The one-dimensional soft-Coulomb model of H₄

Four electrons on a continuous line repel by w(r) = 1/√(r² + 0.25), in atomic units. Fixed nuclei of charges 1, 1, 1 and 1 at x = −4.5, −1.5, 2.5 and 4.5 attract each with v(x) = −1/√((x + 4.5)² + 0.25) − 1/√((x + 1.5)² + 0.25) − 1/√((x − 2.5)² + 0.25) − 1/√((x − 4.5)² + 0.25). E is the lowest singlet, and E′ the second singlet. Nuclear repulsion is not included.

Bounds, including those on v and orbital energies, are rounded outwards (lower ones down, upper ones up). Gaps come from the printed numbers.

Cutting the line at ±12 with Neumann conditions can only lower E, and v ≥ −0.373 outside. With one, two, three or four electrons out there, their repulsion dropped and the rest bounded as below, the energy is at least −5.270 − 0.373 = −5.643, −4.020 − 2 × 0.373 = −4.766, −2.236 − 3 × 0.373 = −3.355 or −4 × 0.373 = −1.492. So a lower bound for |x| < 12 holds on the whole line, up to −5.643.

At the nuclei, v(−4.5) = −2 − 1/√9.25 − 1/√49.25 − 1/√81.25 = −2.582, v(−1.5) = −1/√9.25 − 2 − 1/√16.25 − 1/√36.25 = −2.743, v(2.5) = −1/√49.25 − 1/√16.25 − 2 − 1/√4.25 = −2.876 and v(4.5) = −1/√81.25 − 1/√36.25 − 1/√4.25 − 2 = −2.762. Inside the cuts, orbitals 1 to 4 have energies of at least −2.236, −1.982, −1.758, −1.721. Dropping w gives E ≥ −2 × 2.236 − 2 × 1.982 = −8.436.

A preliminary trial state gives E ≤ −6.27. Bazley's inequality w ≥ P[P(w + c)⁻¹P]⁻¹P − c holds for any projection P and shift c > 0. If P keeps the orbital products with energy under the cutoff −6.27 + 6c, all others stay at or above −6.27, and a finite matrix gives the bound. Projected singly, the pairs in the orbitals (1,1,2,2), even or odd under exchange, would trade means for harmonic means:
pair | number | ⟨w⟩ | 1/⟨1/(w + 0.02)⟩ − 0.02
(1,1) even | 1 | 1.039 | 0.777
(1,2) odd | 3 | 0.218 − 0.007 ≈ 0.211 | 0.192
(1,2) even | 1 | 0.218 + 0.007 ≈ 0.225 | 0.194
(2,2) even | 1 | 0.985 | 0.656
First order is about −8.436 + 1.039 + 3 × 0.211 + 0.225 + 0.985 ≈ −5.554. The cutoff −6.15 keeps 131 singlets and gives −6.313. The best trial state's main configurations in the first eight orbitals have these uncertified weights.
orbitals | energy | in that matrix's lowest state | in the best trial state
(1,1,2,2) | −2 × 2.236 − 2 × 1.982 = −8.436 | 0.3546 | 0.3311
(1,1,2,3) | −2 × 2.236 − 1.982 − 1.758 = −8.212 | 0.2472 | 0.2376
(1,1,2,4) | −2 × 2.236 − 1.982 − 1.721 = −8.175 | 0.1226 | 0.1175
(1,1,3,4) | −2 × 2.236 − 1.758 − 1.721 = −7.951 | 0.0524 | 0.0531
(1,1,3,3) | −2 × 2.236 − 2 × 1.758 = −7.988 | 0.0323 | 0.0324
(2,3,4,4) | −1.982 − 1.758 − 2 × 1.721 = −7.182 | 0.0212 | 0.0274
(1,1,4,4) | −2 × 2.236 − 2 × 1.721 = −7.914 | 0.0207 | 0.0211
all others | – | 0.1490 | 0.1798

Rayleigh–Ritz with walls at ±12 gives upper bounds, and gaps are relative to w's effect, 2.15.
c | cutoff | Neumann states | lower | upper | gap | time
0.02 | −6.15 | 131 | −6.313 | −6.275 | 1.8% | 70 ms
0.15 | −5.37 | 333 | −6.301 | −6.282 | 0.88% | 0.13 s
0.3 | −4.47 | 848 | −6.2945 | −6.2849 | 0.45% | 0.42 s
So −6.2945 ≤ E ≤ −6.2849. Removing electrons in turn (the least spin is lowest, by Lieb–Mattis) leaves H₄⁺ in [−5.26874, −5.26781], costing 1.01616 to 1.02669, then H₄²⁺ in [−4.01954, −4.01953], costing 1.24827 to 1.24921, then H₄³⁺ in [−2.23541, −2.23540], costing 1.78412 to 1.78414.

The same method encloses the other state.
state | bound without w (inside the cuts) | main orbitals and weight | lower | upper | minus E
second singlet | −8.212 | (1,2,3,3), 35% | −6.1062 | −6.0987 | [0.1787, 0.1958]

Moving the four nuclei gives:
spacings | nuclear repulsion | that plus E | E′ − E
2, 3, 1 | 2.3215 | [−5.086, −5.052] | [0.600, 0.684]
2.5, 3.5, 1.5 | 1.8057 | [−4.948, −4.920] | [0.379, 0.428]
3, 4, 2 | 1.48146 | [−4.8131, −4.8034] | [0.1787, 0.1958]
3.5, 4.5, 2.5 | 1.2583 | [−4.7439, −4.7381] | [0.0683, 0.0806]
4.5, 5.5, 3.5 | 0.9696 | [−4.70542, −4.70464] | [0.00736, 0.00984]
The total rises at each step outwards.